Magnetization steps of spins 3/2 on a trivalent cage of 3 triangles, 3 pentagons and 1 hexagon

All 10 sites have spin s = 3/2. H = Σ J Sᵢ·Sⱼ over 15 bonds:
J = 1 on 1–2, 1–6, 1–7, 2–3, 2–4, 3–4, 3–10, 4–5, 5–6, 5–9, 6–7, 7–8, 8–9, 8–10, 9–10
Bound the lowest energy E(S) of each total spin. With M the total Sᶻ, which M are provably the ground state's in H − hM?

Bounds on E(S) are rounded outwards (lower ones down, upper ones up). Gaps, steps and percentages come from the printed numbers.

The polarized state has E(15) = 15×2.25 = 33.75. A magnon Σ uᵢS⁻ᵢ lowers this by ε if εuᵢ = Σⱼ J sⱼ(uᵢ − uⱼ). Here Σⱼ J sⱼ is 4.5 on every site, which leads to ε(ε − 3)(ε − 15/2)²(ε³ − (27/2)ε² + 54ε − 459/8)² = 0. The largest ε is 7.5 (2-fold). With each spin split into 2s spins 1/2, magnons are bosons whose hard cores and SᶻSᶻ repulsion (J > 0) only raise the energy, so E(15 − k) ≥ 33.75 − 7.5k, and ε is the saturation field. A mode with this ε has u = 1 on {1,3,8} and −1 on {2,7,10}, and 0 elsewhere.

For S = 3, split H − (5/2)M into solvable pieces, whose minima add up to a lower bound. S(A) sums the spins on the sites A, and a ⊗ b → c gives the sizes of two spins and of their sum. M′ is a piece's own M:
  S₁·S₂ − M′ is least at 3/2 ⊗ 3/2 → 0: −15/4 − 1×0 = −15/4; likewise S₃·S₁₀ and S₇·S₈
  (1/3) S₄·S₅ − (2/3)M′ is least at 3/2 ⊗ 3/2 → 1: (1/3)×(−11/4) − (2/3)×1 = −19/12; likewise S₅·S₆ and S₅·S₉
  (1/15) S₅·S(4,6) − (1/6)M′ is least at 3/2 ⊗ 3 → 3/2: (1/15)×(−6) − (1/6)×(3/2) = −13/20; likewise S₅·S(4,9) and S₅·S(6,9)
  (8/15) S₅·S(4,6,9) is least at 3/2 ⊗ 9/2 → 3: (8/15)×(−33/4) = −22/5
  (1/2) S(1,6,7)² − (3/2)M′ is least at spin 1/2: (1/2)×(3/4) − (3/2)×(1/2) = −3/8; likewise S(2,3,4)² and S(8,9,10)²
Bonds in several pieces get their full J: 8/15 + 1/3 + 2×1/15 = 1 on 4–5 (and bonds equivalent by symmetry). The pieces' fields total 3/2 + 1 = 5/2 on 1, 2, 3, 7, 8, 10; 3/2 + 2/3 + 2×1/6 = 5/2 on 4, 6, 9; 3×2/3 + 3×1/6 = 5/2 on 5. Subtract the squares' s(s+1) terms, 135/8. The sum is −3×15/4 − 3×19/12 − 3×13/20 − 22/5 − 3×3/8 − 135/8 = −807/20, so at M = S, E(S) ≥ −807/20 + (5/2)S.

A moment bound minimizes ⟨H⟩ requiring only ⟨O†O⟩ ≥ 0 for spin polynomials O of a given degree (at degree 3, scalars and vectors on connected sites), and that S² acts as S(S+1) in the moments used. From degree 2 it also uses two facts about a sector's lowest state: ⟨[H, Sᵢ·Sⱼ×Sₖ]⟩ = 0, and ⟨[O, [H, O]]⟩ ≥ 0 for O = Σ c Sᵢ·Sⱼ. At S = 3 the sizes are 10 (<0.1 s), 200 (0.1 s) and 891 (0.6 s) moments. Certified bounds on E(S), with the pieces retuned for each S:
S | multiplets | magnons ≥ | pieces ≥ | degree 1 ≥ | degree 2 ≥ | degree 3 ≥ | trial ≤
14 | 9 | 26.250 | 25.650 | 14.999 | 25.871 | 26.203 | 26.250
13 | 45 | 18.750 | 17.892 | 7.999 | 18.496 | 18.863 | 18.931
12 | 165 | 11.250 | 10.392 | 1.499 | 11.625 | 12.033 | 12.153
11 | 485 | 3.750 | 3.321 | −4.501 | 5.259 | 5.721 | 6.008
10 | 1197 | −3.750 | −3.084 | −10.001 | −0.594 | −0.105 | 0.108
9 | 2553 | −11.250 | −8.796 | −15.001 | −5.924 | −5.440 | −5.196
8 | 4785 | −18.750 | −14.350 | −19.501 | −10.723 | −10.277 | −9.879
7 | 7965 | −26.250 | −19.050 | −23.501 | −14.989 | −14.601 | −14.294
6 | 11,845 | −33.750 | −23.550 | −27.001 | −18.718 | −18.391 | −18.141
5 | 15,753 | −41.250 | −27.750 | −30.001 | −21.903 | −21.620 | −21.401
4 | 18,657 | −48.750 | −30.350 | −32.501 | −24.526 | −24.270 | −24.077
3 | 19,425 | −56.250 | −32.850 | −34.487 | −26.552 | −26.318 | −26.188
2 | 17,225 | −63.750 | −35.250 | −35.832 | −27.898 | −27.575 | −27.279
1 | 11,925 | −71.250 | −35.250 | −36.497 | −28.606 | −28.214 | −27.905
0 | 4269 | −78.750 | −35.250 | −36.251 | −28.716 | −28.273 | −27.985

Relative to the spectrum's width, about 33.75 + 27.985 = 61.735, the worst gaps to the trial energies are 82% for magnons (at S = 0), 13% for pieces (at S = 2), 18% for degree 1 (at S = 14), 1.4% for degree 2 (at S = 8) and 0.64% for degree 3 (at S = 8).

M = S is lowest wherever its trial energy − hS is below the lower bound − hS′ of every other spin S′. That proves these steps below saturation:
  M = 2 between h = −27.279 + 28.214 = 0.935 and −26.318 + 27.279 = 0.961
  M = 3 between h = −26.188 + 27.575 = 1.387 and −24.27 + 26.188 = 1.918
  M = 4 between h = −24.077 + 26.318 = 2.241 and −21.62 + 24.077 = 2.457
  M = 5 between h = −21.401 + 24.27 = 2.869 and −18.391 + 21.401 = 3.01
  M = 6 between h = −18.141 + 21.62 = 3.479 and −14.601 + 18.141 = 3.54
  M = 9 between h = −5.196 + 10.277 = 5.081 and −0.105 + 5.196 = 5.091
  M = 10 between h = 0.108 + 5.44 = 5.548 and 5.721 − 0.108 = 5.613
  M = 12 between h = 12.153 − 5.721 = 6.432 and 18.863 − 12.153 = 6.71
  M = 13 between h = 18.931 − 12.033 = 6.898 and 26.25 − 18.931 = 7.319
  M = 14 between h = 26.25 − 18.863 = 7.387 and 33.75 − 26.25 = 7.5
The widest of these, at 1/5 of the full M, spans 7.1% of the saturation field. The table leaves M = 0, 1, 7, 8 and 11 undecided.